Is there a gap in a chain of 3 species with biased exchange?

Each site of an infinite chain has the states |0⟩, |1⟩, |2⟩, and H = Σhᵢ, where hᵢ acts on 2 consecutive sites as P₁ + P₂ + P₃, with orthogonal projectors on
P₁: |02⟩ − 2|20⟩
P₂: |12⟩ − 4|21⟩
P₃: the span of |11⟩, |22⟩
Bound Δ, the infimum of the positive spectrum over all finite defects and domain walls between zero-energy states.

All bounds are rounded outwards (lower ones down, upper ones up). The percentage after “at least” comes from the printed bounds, and is rounded down.

The moves conserve the counts N(1) and N(2). Up to period 3, the repeating patterns on which no term acts are 0, 01 and 001.

Upper bounds. H maps a finite defect in such patterns only to other shapes and positions of it, and any positive level among these is at least Δ (z is the Bloch phase per step, tried at ±1). A search of hundreds of defects for low levels gave these examples:
- …0101 2 0101… and …1010 2 1010… form a closed class, which travels in steps of 2. On it 85H = [[73,−20−34z⁻¹], [−20−34z,97]]. At z = 1 the lowest level is (85 − 6√85)/85 ≤ 0.3493.
- …000 2 000… only hops, in steps of 1. On it 5H = 5 − 2z − 2z⁻¹. At z = 1 this is 1/5.

On 3 sites, h₁+h₂ splits the strings on which it acts into connected classes:
002 020 200: [[1,−2,0], [−2,5,−2], [0,−2,4]]/5, eigenvalues 0, 3/5, 7/5
011 (and 1 more with this spectrum): 1
012 021 201: [[5,−20,0], [−20,97,−34], [0,−34,68]]/85, characteristic polynomial x(85x² − 170x + 69), eigenvalues 0, (85 − 4√85)/85, (85 + 4√85)/85
022 202 220: [[6,−2,0], [−2,5,−2], [0,−2,9]]/5, eigenvalues 3/5, 7/5, 2
102 120 210: [[17,−34,0], [−34,73,−20], [0,−20,80]]/85, characteristic polynomial x(85x² − 170x + 81), eigenvalues 0, (85 − 2√85)/85, (85 + 2√85)/85
111 (and 1 more with this spectrum): 2
112 121 211 (and 1 more with this spectrum): [[18,−4,0], [−4,17,−4], [0,−4,33]]/17, eigenvalues 13/17, 21/17, 2

Lower bounds. Let εₘ be the least nonzero level of m consecutive terms with open ends. Terms more than 1 apart commute, so their products are ≥ 0, and ‖h‖ ≤ 1. Squaring the block and adding its translates, as Knabe did, then gives Δ ≥ (mεₘ − 1)/(m − 1). Gosset and Mozgunov's weights j(m + 1 − j) on the terms give (ε₇ − 1/12) at m = 7. A semidefinite program also finds a γ for which H² − γH splits into positive m-term pieces and positive distant products, so Δ ≥ γ.
m | largest matrix | εₘ ≥ | in the class of | Knabe | Gosset–Mozgunov | unknowns in the program | γ | seconds
2 | 3 | 0.5661 | 012 | 0.1322 | 0.1322 | 4 | 0.199999 | 0.03
3 | 6 | 0.4098 | 0012 | 0.1147 | 0.1525 | – | not run | 0.01
4 | 10 | 0.3368 | 00012 | 0.115 | 0.162 | – | not run | 0.02
5 | 20 | 0.2966 | 000012 | 0.120 | 0.168 | – | not run | 0.06
6 | 35 | 0.2719 | 0000012 | 0.126 | 0.170 | – | not run | 0.1
7 | 70 | 0.2557 | 00000012 | 0.131 | 0.172 | – | not run | 0.3

A short certificate, checked exactly, is M = {h₁,h₂} + ΣᵢΣ_P aᵢ(P) Pᵢ ≥ 0, where h = ΣP:
projector | a₁, a₂ | 1 − Σa
P₁ | 2/5, 2/5 | 1/5
P₂ | 1/4, 11/20 | 1/5
P₃ | 1/3, 7/15 | 1/5
The anticommutators have total weight 1 at distance 1, as in H², and farther terms commute and have products ≥ 0. So the translates of M add up to at most H² − (1/5)H, and Δ ≥ 1/5. On each class of connected states on which a term acts, M is
002 020 200: [[2,−6,4], [−6,18,−12], [4,−12,8]]/25, eigenvalues 0 (×2), 28/25
011: 7/15
012 021 201: [[55,−300,160], [−300,1656,−912], [160,−912,544]]/1700, eigenvalues 0, 0.0197, 1.31
022 202 220: [[71,−48,12], [−48,54,−66], [12,−66,169]]/75, characteristic polynomial 5625x³ − 22050x² + 18155x − 234, eigenvalues 0.0131, 1.15, 2.75
102 120 210: [[136,−312,160], [−312,729,−420], [160,−420,400]]/1700, characteristic polynomial x(28900x² − 21505x + 1458), eigenvalues 0, 0.0754, 0.669
110: 1/3
111 (and 1 more with this spectrum): 14/5
112 121 211: eigenvalues 0.140, 0.848, 2.72
122 212 221: eigenvalues 0.0800, 0.753, 2.88

The certificate meets the last defect's level, so Δ = 1/5 exactly. The level ε₇ exceeds Δ by at least 27%.